Weighted clusters for a Kitaev–Heisenberg–Γ-type model on the square-octagon lattice, K = (−1, −1), J = 0.3, Γ = −0.3

Spins 1/2 with Pauli matrices σ = (X, Y, Z) sit on the infinite square-octagon lattice (4.8²). Its 2D cell has four sites (A1 to A4), and A3(0,−1) is A3 shifted by (0,−1) cells. Each cell's six bonds form two symmetry classes:
class 1, K₁ = −1: x-bonds A1–A2, A3–A4; y-bonds A1–A4, A2–A3 (making squares)
class 2, K₂ = −1: z-bonds A1–A3(0,−1), A2–A4(1,0) (making dimers)
H = Σ K σᵞᵢσᵞⱼ + J Σ σᵢ·σⱼ + Γ Σ (σᵅᵢσᵝⱼ + σᵝᵢσᵅⱼ) counts each bond once, with J = 0.3 and Γ = −0.3. Here γ is the bond's own axis, and α and β are the other two. Bound the ground-state energy per site, e.

Bounds are rounded outwards (lower ones down, upper ones up). Gaps and percentages come from the printed numbers.

Let k₁, k₂ be the means of ⟨σᵞσᵞ⟩ over each class, c₁, c₂ those of ⟨σ·σ⟩ over each class and g₁, g₂ those of ⟨σᵅσᵝ + σᵝσᵅ⟩ over each class. Then e = −k₁ − 0.5 k₂ + 0.3 c₁ + 0.15 c₂ − 0.3 g₁ − 0.15 g₂. A symmetry that permutes the bonds' axes permutes X, Y and Z with them, by a rotation that includes time reversal if the permutation is odd. One bond is diagonal in Bell states, with levels 0.1, 1.3, −0.1, −1.3. Term by term, e ≥ −(3/2) × 1.3 = −1.9500.

Any state bounds e from above. These repeat a unit along the given cell vectors, perhaps with commuting or disjoint gates on top, so that interval arithmetic can evaluate them on the infinite lattice.
optimized unit | repeated by | e ≤
16 unentangled spins | (2,0) (0,2) | −0.7475
eight spins with 12 commuting gates exp(−iθSᶻSᶻ), one a bond, in local axes | (1,0) (0,2) | −0.9119
one 16-site cluster | (2,0) (1,−2) | −0.9069
one 16-site cluster joined by three 4-site gates | (2,0) (1,−2) | −0.9419

For Anderson's cluster bound, spread one cell's total couplings, −4 for k₁, −2 for k₂, 1.2 for c₁, 0.6 for c₂, −1.2 for g₁ and −0.6 for g₂, over the matching terms in a cluster, to make an operator W. Averaged over its symmetry copies, ⟨W⟩ = 4e in the ground state, so e ≥ λ/4 for its lowest eigenvalue λ. The weights can be tuned, and other terms added with weights that cancel over equivalent places, since neither changes that average. These are five of 32 clusters tried with tuned weights, each the best trade-off of bound and simplicity in its size range, except IV, picked as a weaker contrast:
I, A1 with its three neighbours and one further site: A1, A3(0,−1), A2, A4, A3
II, A1 with its three neighbours and three further sites: A1, A3(0,−1), A2, A4, A3, A2(−1,0), A4(1,0)
III, a class-1 square with its four neighbours: A1, A2, A3, A4, A1(0,1), A2(−1,0), A3(0,−1), A4(1,0)
IV, an octagon: A1, A2, A4(1,0), A1(1,0), A3(1,−1), A4(1,−1), A2(0,−1), A3(0,−1)
V, A1 with its three neighbours and six further sites: A1, A3(0,−1), A2, A4, A3, A1(0,1), A2(−1,0), A4(1,0), A2(0,−1), A4(0,−1)

The table has certified lower bounds on e, with the number of free weights in brackets. The gap is from a row's best bound to the best trial state's energy, relative to that energy's magnitude, 0.9419.
cluster | sites | bonds by class | equal weights | tuned weights | added pair terms | added four-site terms | gap | seconds
I | 5 | 4+1 | −1.1852 | −1.1103 (3) | −1.0636 (22) | −1.0593 (49) | 12% | 0.4
II | 7 | 4+3 | −1.0532 | −1.0425 (6) | −1.0290 (65) | not run | 9.2% | 4
III | 8 | 4+4 | −1.0312 | none free | −1.0288 (1) | not run | 9.2% | 0.1
IV | 8 | 4+4 | −1.3671 | none free | −1.3636 (2) | not run | 45% | 0.1
V | 10 | 6+4 | −1.0802 | −1.0177 (12) | not run | not run | 8.0% | 4
On V, tuned weights close 45% of the gap from −1.0802. The 7 sites of II beat the 8 of IV by 0.3346.

Number the sites of V from 1 to 10. Each row's terms share its weight evenly.
for | terms | equal weight | mean in a ground state of that W | tuned weight
k₁ | 1–3, 1–4 | −4/3 | 0.478 | −2.02
k₁ | 2–9, 2–10 | −4/3 | 0.636 | −0.19
k₁ | 3–5, 4–5 | −4/3 | 0.375 | −1.79
k₂ | 1–2 | −0.5 | 0.342 | −0.7
k₂ | 3–8, 4–7 | −1 | 0.665 | −0.88
k₂ | 5–6 | −0.5 | 0.739 | −0.42
c₁ | 1–3, 1–4 | 0.4 | 0.286 | 0.63
c₁ | 2–9, 2–10 | 0.4 | 0.431 | −0.01
c₁ | 3–5, 4–5 | 0.4 | 0.188 | 0.58
c₂ | 1–2 | 0.15 | 0.157 | 0.19
c₂ | 3–8, 4–7 | 0.3 | 0.547 | 0.28
c₂ | 5–6 | 0.15 | 0.658 | 0.13
g₁ | 1–3, 1–4 | −0.4 | 0.799 | −0.6
g₁ | 2–9, 2–10 | −0.4 | 1.181 | −0.07
g₁ | 3–5, 4–5 | −0.4 | 0.589 | −0.53
g₂ | 1–2 | −0.15 | 0.689 | −0.2
g₂ | 3–8, 4–7 | −0.3 | 1.382 | −0.28
g₂ | 5–6 | −0.15 | 1.545 | −0.12
Equal weights let k₁ be 0.375 on 3–5 but 0.636 on the equivalent 2–9. Tuning gives these two terms the weights −0.90 and −0.095, and both means become 0.480 in a mixture of the tuned W's lowest states. With these rounded weights, interval Cholesky factorization proves W ≥ −4.0709, so e ≥ −1.0178. The table's −1.0177 comes from a separate certificate, with the weights tuned to seven decimals.

The best lower bound is the table's entry for V with tuned weights, whose certificate isn't printed. So −1.0177 ≤ e ≤ −0.9419, which is 0.1944 to 0.2702 below the unentangled state's −0.7475. Diagonalizing 16 sites with periods (2,0) (0,2) gives an uncertified −0.9729.
uncertified mean | optimum of cluster V | best trial state | difference × coefficient in e
k₁ | 0.4799 | 0.4685 | 0.0114
k₂ | 0.5430 | 0.4424 | 0.0503
c₁ | 0.2879 | 0.2843 | −0.0011
c₂ | 0.3792 | 0.2949 | −0.0126
g₁ | 0.7827 | 0.7522 | 0.0092
g₂ | 1.1651 | 1.0409 | 0.0186
The last column adds up to 0.0758, which is cluster V's gap.

Reusing cluster III, without added terms, at other values of Γ gives these bounds, beside some of its uncertified means:
Γ | e ≥ | g₁ | g₂
−0.9 | −1.9268 | 0.92 | 1.23
−0.7 | −1.6219 | 0.90 | 1.24
−0.5 | −1.3216 | 0.86 | 1.24
−0.1 | −0.7718 | 0.56 | 1.07
0.1 | −0.7620 | −0.37 | −1.28
0.5 | −1.3186 | −0.87 | −1.26
Used as a trial state at another Γ, the original ground state has energy e + (g₁ + 0.5 g₂)(Γ + 0.3), which can't be below that row's bound. Since e ≤ −0.9419, Γ = −0.1 gives g₁ + 0.5 g₂ ≥ (−0.7718 + 0.9419)/0.2 ≥ 0.850 and Γ = −0.9 gives g₁ + 0.5 g₂ ≤ (−1.9268 + 0.9419)/(−0.6) ≤ 1.642.